Handy–Bessis bounds for the potential 3/r + r + 2r² (four dimensions, ℓ = 0)

A particle in four dimensions has H = ½p² + V(r), with V = 3/r + r + 2r² and ħ = m = 1. Its angular momentum is ℓ = 0. Bound the lowest level of this sector, E₀.

Bounds, including derived ones, are rounded outwards (lower ones down, upper ones up). Widths and widening factors come from the printed numbers, and keep two significant digits.

The reduced radial function u obeys −0.5u″ + Uu = Eu, with U = 0.375r⁻² + 3r⁻¹ + r + 2r², and vanishes at the origin like r^(3/2). The lowest state has no node, so μₜ = ∫rᵗ Gu dr, with G = r^(3/2), are the moments of a positive measure. For a test function Gh, (H − E)Gh = GR with
  R = −0.5h″ − 1.5r⁻¹h′ + (2r² + r + 3r⁻¹ − E)h.
At E = E₀, ∫GRu dr = 0. Taking h = rᵗ gives
  2μₜ₊₂ + μₜ₊₁ − Eμₜ + 3μₜ₋₁ − 0.5t(t + 2)μₜ₋₂ = 0
With μ₀ = 1, in terms of E, μ₁ and μ₋₁,
  μ₂ = 0.5E − 0.5μ₁ − 1.5μ₋₁
  μ₃ = −1.5 − 0.25E + 0.25μ₁ + 0.5Eμ₁ + 1.5μ₋₁
  μ₄ = 2.75 + 0.125E + 0.25E² − 1.625μ₁ − 0.5Eμ₁ − 0.75μ₋₁ − 0.75Eμ₋₁
  μ₅ = (−22 − 25E − 4E² + 85μ₁ + 6Eμ₁ + 4E²μ₁ + 42μ₋₁ + 18Eμ₋₁)/16

Their Hankel matrix must be positive, also when weighted by r⁻¹. For instance,
  μ₂ − μ₁² = 0.5E − 0.5μ₁ − 1.5μ₋₁ − μ₁² ≥ 0
  μ₁μ₃ − μ₂² = −0.25E² − 1.5μ₁ + 0.25Eμ₁ + 1.5Eμ₋₁ + 0.5Eμ₁² − 2.25μ₋₁² ≥ 0
Where that fails, some h has R > 0, which the integral above forbids at E₀. At E = 7.3,
  h = r² − 5r + 6.5
  h′ = 2r − 5
  h″ = 2
  R = 2r⁴ − 9r³ + 0.7r² + 46r − 66.45 + 27r⁻¹
R is positive for r > 0, with minimum 0.22 at r ≈ 0.953. As h > 0 too, the local energy E + R/h exceeds E, and E₀ > 7.3 (Barta).
At E = 9.4,
  h = r⁴ − 6.7r³ + 15r² − 10.7r − 0.9
  h′ = 4r³ − 20.1r² + 30r − 10.7
  h″ = 12r² − 40.2r + 30
  R = 2r⁶ − 12.4r⁵ + 13.9r⁴ + 59.58r³ − 185.6r² + 194.93r − 83.64 + 13.35r⁻¹
R is positive for r > 0, with minimum 0.11 at r ≈ 1.55. Here h changes sign at r ≈ 1.90. Kept only where h < 0, so that hR < 0, the test function is a trial state of energy below E, so E₀ < 9.4.
The table has the best bounds found as more moments are used, each with an exactly checked h. Diagonalization guides the search for E. The interval's width is relative to the first excitation energy in this sector, E₁ − E₀ ≈ 4.01.

moments up to | matrix size | E₀ | width | seconds
r² | 2 | ≥ 5.8 | — | 0.02
r⁴ | 3 | ≥ 7.6 | — | 0.02
r⁶ | 4 | [7.6, 9.1] | 0.37 | 0.03
r⁸ | 5 | [8.20, 8.72] | 0.13 | 0.03
r¹⁰ | 6 | [8.385, 8.48] | 0.024 | 0.03
r¹² | 7 | [8.392, 8.4182] | 0.0065 | 0.04
r¹⁴ | 8 | [8.4113, 8.4171] | 0.0014 | 0.06
r¹⁶ | 9 | [8.41326, 8.41402] | 1.9×10⁻⁴ | 0.07
r²⁰ | 11 | [8.413558, 8.413595] | 9.2×10⁻⁶ | 0.1
r²⁴ | 13 | [8.4135689, 8.41356982] | 2.3×10⁻⁷ | 0.1

With moments up to r¹⁰: leaving out the matrix weighted by r⁻¹ widens the interval to [4.5, 14.6], by a factor of 110. Any positive factor may multiply both the measure and the test function, which changes the recursion. With moments up to r¹⁰, and factors scaled to the diagonalized state's size:

factor | E₀ | width
exp(−0.8r) | [8.36, 8.427] | 0.017
exp(−2r) | [8.407, 8.442] | 0.0087
exp(−5r) | [8.407, 8.435] | 0.0070
exp(−0.3r²) | [8.399, 8.4184] | 0.0048
exp(−0.8r²) | [8.413534, 8.41364] | 2.6×10⁻⁵
exp(−2r²) | ≤ 8.439 | —

With the factor exp(−0.8r²),
  R = −0.5h″ + (1.6r − 1.5r⁻¹)h′ + (0.72r² + r + 3.2 + 3r⁻¹ − E)h
  0.72μₜ₊₂ + μₜ₊₁ + [1.6(t + 2) − E]μₜ + 3μₜ₋₁ − 0.5t(t + 2)μₜ₋₂ = 0
At E = 8.403,
  h = r⁴ − 4.1r³ + r² + 9.07r + 4.56
  h′ = 4r³ − 12.3r² + 2r + 9.07
  h″ = 12r² − 24.6r + 2
  R = 0.72r⁶ − 1.952r⁵ − 2.183r⁴ + 12.1827r³ − 13.9498r² + 5.63079r − 0.51568 + 0.075r⁻¹
R is positive for r > 0, with minimum 0.0077 at r ≈ 0.982. Also h > 0, so E₀ > 8.403.
At E = 8.5,
  h = r² − 2.5r − 0.5
  h′ = 2r − 2.5
  h″ = 2
  R = 0.72r⁴ − 0.8r³ − 4.96r² + 11.75r − 8.85 + 2.25r⁻¹
R is positive for r > 0, with minimum 0.055 at r ≈ 1.44. Here h changes sign at r ≈ 2.69, so E₀ < 8.5.

moments up to | E₀ with this factor | width | seconds
r² | ≥ 7.8 | — | 0.01
r⁴ | [7.94, 8.47] | 0.13 | 0.02
r⁶ | [8.406, 8.47] | 0.016 | 0.03
r⁸ | [8.4112, 8.4144] | 8.0×10⁻⁴ | 0.03
r¹⁰ | [8.413534, 8.41364] | 2.6×10⁻⁵ | 0.04
r¹² | [8.4135686, 8.4135716] | 7.5×10⁻⁷ | 0.05
r¹⁴ | [8.41356956, 8.41356970] | 3.5×10⁻⁸ | 0.06

Perturbation theory about the Coulomb potential −3/r, whose lowest state is r^(3/2) exp(−2r), multiplies that state by 1 + h₁ + h₂ + …, with
  h₁ = (96r − 21r² − 8r³)/24
  h₂ = (154575r² − 75000r³ − 14340r⁴ + 7872r⁵ + 1280r⁶)/23040
Its partial sums, of the terms as rounded, compare with the best bounds on E₀ as follows.

order | energy term | sum | (sum − nearer bound)/(E₁ − E₀)
0 and 1 | 9.5 | 9.50 | 0.27
2 | −363/128 ≈ −2.84 | 6.66 | −0.44
3 | 43309/4096 ≈ 10.57 | 17.23 | 2.2
4 | ≈ −135.19 | −117.96 | −32

Let E* be the lowest level for ℓ = 1. With test functions r^(5/2) exp(−0.8r²) h,
  R = −0.5h″ + (1.6r − 2.5r⁻¹)h′ + (0.72r² + r + 4.8 + 3r⁻¹ − E)h
  0.72μₜ₊₂ + μₜ₊₁ + [1.6(t + 3) − E]μₜ + 3μₜ₋₁ − 0.5t(t + 4)μₜ₋₂ = 0
  μ₂ = (−120 + 25E − 25μ₁ − 75μ₋₁)/18
  μ₃ = (1650 − 625E − 2255μ₁ + 450Eμ₁ + 3000μ₋₁)/324
  μ₄ = (439350 − 128375E + 11250E² + 122075μ₁ − 22500Eμ₁ + 195000μ₋₁ − 33750Eμ₋₁)/5832
At E = 9.9,
  h = r⁴ − 3r³ − 5r² + 15r + 12.8
  h′ = 4r³ − 9r² − 10r + 15
  h″ = 12r² − 18r − 10
  R = 0.72r⁶ − 1.16r⁵ − 5.3r⁴ + 9.7r³ + 8.716r² − 23.2r + 9.72 + 0.9r⁻¹
R is positive for r > 0, with minimum 0.093 at r ≈ 1.02. Also h > 0, so E* > 9.9.
At E = 10.1,
  h = r² − 2r − 1.2
  h′ = 2r − 2
  h″ = 2
  R = 0.72r⁴ − 0.44r³ − 4.964r² + 9.2r − 5.64 + 1.4r⁻¹
R is positive for r > 0, with minimum 0.068 at r ≈ 1.42. Here h changes sign at r ≈ 2.48, so E* < 10.1.
Moments up to r¹⁴ put E* in [9.92347841, 9.92347852], and E* − E₀ in [1.50990871, 1.50990896].